Quantum bond vibrations in a C₁₆H₁₄²⁺ skeleton with one five-membered ring and one seven-membered ring

In a Su–Schrieffer–Heeger model without Coulomb terms, 14 π electrons in all, each of spin ½, move on 16 carbon atoms, bonded along 1–2–3–4–5–6–7–8–9–10–11–5, 6–12–13–14–15–16–12. The one-electron matrix h has −t on each of the 17 bonds, and each t is the coordinate of its own untruncated oscillator, with the potential (t − 1)²/κ and the quantum ω. In units of an unstrained bond's hopping, κ = 0.5 and ω = 0.1. Enclose the ground energy E, counted from the free oscillators' zero-point energy.

Bounds are rounded outwards (lower ones down, upper ones up), and both terms of a bond's energy are rounded so as to lower it. The tables' gaps come from the printed numbers.

At t = 1, det(x + h) = (x² + x − 1)(x¹⁴ − x¹³ − 15x¹² + 14x¹¹ + 86x¹⁰ − 74x⁹ − 238x⁸ + 184x⁷ + 329x⁶ − 215x⁵ − 213x⁴ + 100x³ + 57x² − 13x − 5). The occupied Hückel levels are −2.346, −1.965, −1.689, −1.365, −1.295, −0.735, −0.618, which give −20.026. A Lewis structure that doubles 1–2, 3–4, 5–11, 6–12, 7–8, 9–10, 13–14, at t = 1.5, gives E ≤ −7·2.5 = −17.5.

At any geometry the electrons' energy is at least −tr|X| − 2μ, with X = h − μ, and tr|X| ≤ tr(A + XA⁻¹X)/2 for every matrix A > 0. That is quadratic in the t's, so H lies above a set of softened harmonic oscillators. For μ = 0 and a diagonal A, each atom adds −A/2. A bond gains −ct², with c the mean of 1/A on its two atoms, and its ground energy is −c/(1 − κc) + (ω/2)(√(1 − κc) − 1).
A = 2, as in McClelland's bound, gives E ≥ −16·1 − 17(0.6667 + 0.0067) = −27.4478. Better, take A = 1.4 on the one atom with one bond, 1.9 on the twelve atoms with two bonds and 2.3 on the three atoms with three bonds:
one bond of type 1–2: c = 165/266, 1 − κc = 367/532, energy −0.8992 − 0.0085
nine bonds of type 2–2: c = 10/19, 1 − κc = 14/19, energy −0.7143 − 0.0071
five bonds of type 2–3: c = 210/437, 1 − κc = 332/437, energy −0.6326 − 0.0065
two bonds of type 3–3: c = 10/23, 1 − κc = 18/23, energy −0.5556 − 0.0058
So E ≥ −(1·1.4 + 12·1.9 + 3·2.3)/2 − 1·0.9077 − 9·0.7214 − 5·0.6391 − 2·0.5614 = −27.2686.

From above, relaxing the bonds to t = 1 + κp, with p the bond order, moves the levels to −2.98, −2.53, −2.22, −1.77, −1.71, −0.96, −0.96, at an elastic cost of 3.143. From the unrounded levels, that determinant gives E ≤ −23.122, and mixing in states with one phonon and one electron–hole pair gives E ≤ −23.178 (40 ms). The unrounded levels' HOMO–LUMO gap goes from 0.174 to 0.458. The tables give upper minus lower bound relative to the upper bound's gain over Hückel, here 3.152. The choice A = |X|, with μ at the Fermi level, makes the inequality exact at one geometry. At the relaxed one its diagonal is 1.32, 1.83, 1.71, 1.68, 2.04, 2.04, 1.71, 1.79, 1.74, 1.79, 1.73, 1.87, 1.62, 1.62, 1.62, 1.62. The first two rows are worked above, and the last bound is a separate certificate with a full matrix A.
A | E ≥ | gap
a number | −27.4478 | 135%
by number of bonds | −27.2686 | 130%
|X| with every t ≈ 1.29 | no bound: the oscillators are unstable | undefined
|X| at the relaxed geometry | no bound: the oscillators are unstable | undefined
optimized (50 ms) | −23.449 | 8.6%

The optimized A leaves frequencies of 0.24 to 0.87 times ω. Against the determinant it loses 0.327, 16% of that in the potential's minimum and 84% in zero-point energy, while the phonon admixture gains 0.056. Uncertified:
bonds | Hückel p | relaxed t | mean t in the lower bound
1–2 | 0.72 | 1.41 | 1.40
2–3 | 0.60 | 1.27 | 1.26
3–4 | 0.57 | 1.32 | 1.33
4–5 | 0.60 | 1.29 | 1.27
5–6 | 0.44 | 1.22 | 1.23
5–11 | 0.51 | 1.25 | 1.26
6–7 | 0.51 | 1.25 | 1.27
6–12 | 0.57 | 1.30 | 1.27
7–8 | 0.69 | 1.34 | 1.33
8–9 | 0.60 | 1.31 | 1.31
9–10 | 0.61 | 1.29 | 1.30
10–11 | 0.68 | 1.36 | 1.34
12–13, 12–16 | 0.45 | 1.19 | 1.22
13–14, 15–16 | 0.78 | 1.43 | 1.35
14–15 | 0.44 | 1.16 | 1.23

one change | range of relaxed t | E ≥, relaxed A | E ≥, optimized A | E ≤ | gap
ω = 0.03 | as above | unstable | −23.245 | −23.140 | 3.4%
ω = 0.3 | as above | unstable | −23.940 | −23.264 | 21%
ω = 0.5 | as above | unstable | −24.362 | −23.332 | 31%
ω = 1 | as above | unstable | −25.281 | −23.461 | 53%
κ = 0.1 | 1.04 to 1.08 | −20.729 | −20.723 | −20.653 | 11%
κ = 0.2 | 1.08 to 1.16 | −21.429 | −21.409 | −21.281 | 10%
κ = 0.3 | 1.11 to 1.25 | unstable | −22.090 | −21.911 | 9.5%
κ = 1.2 | 1.21 to 2.09 | unstable | −28.269 | −27.696 | 7.5%
κ = 1.5 | 1.21 to 2.38 | unstable | −30.365 | −29.664 | 7.3%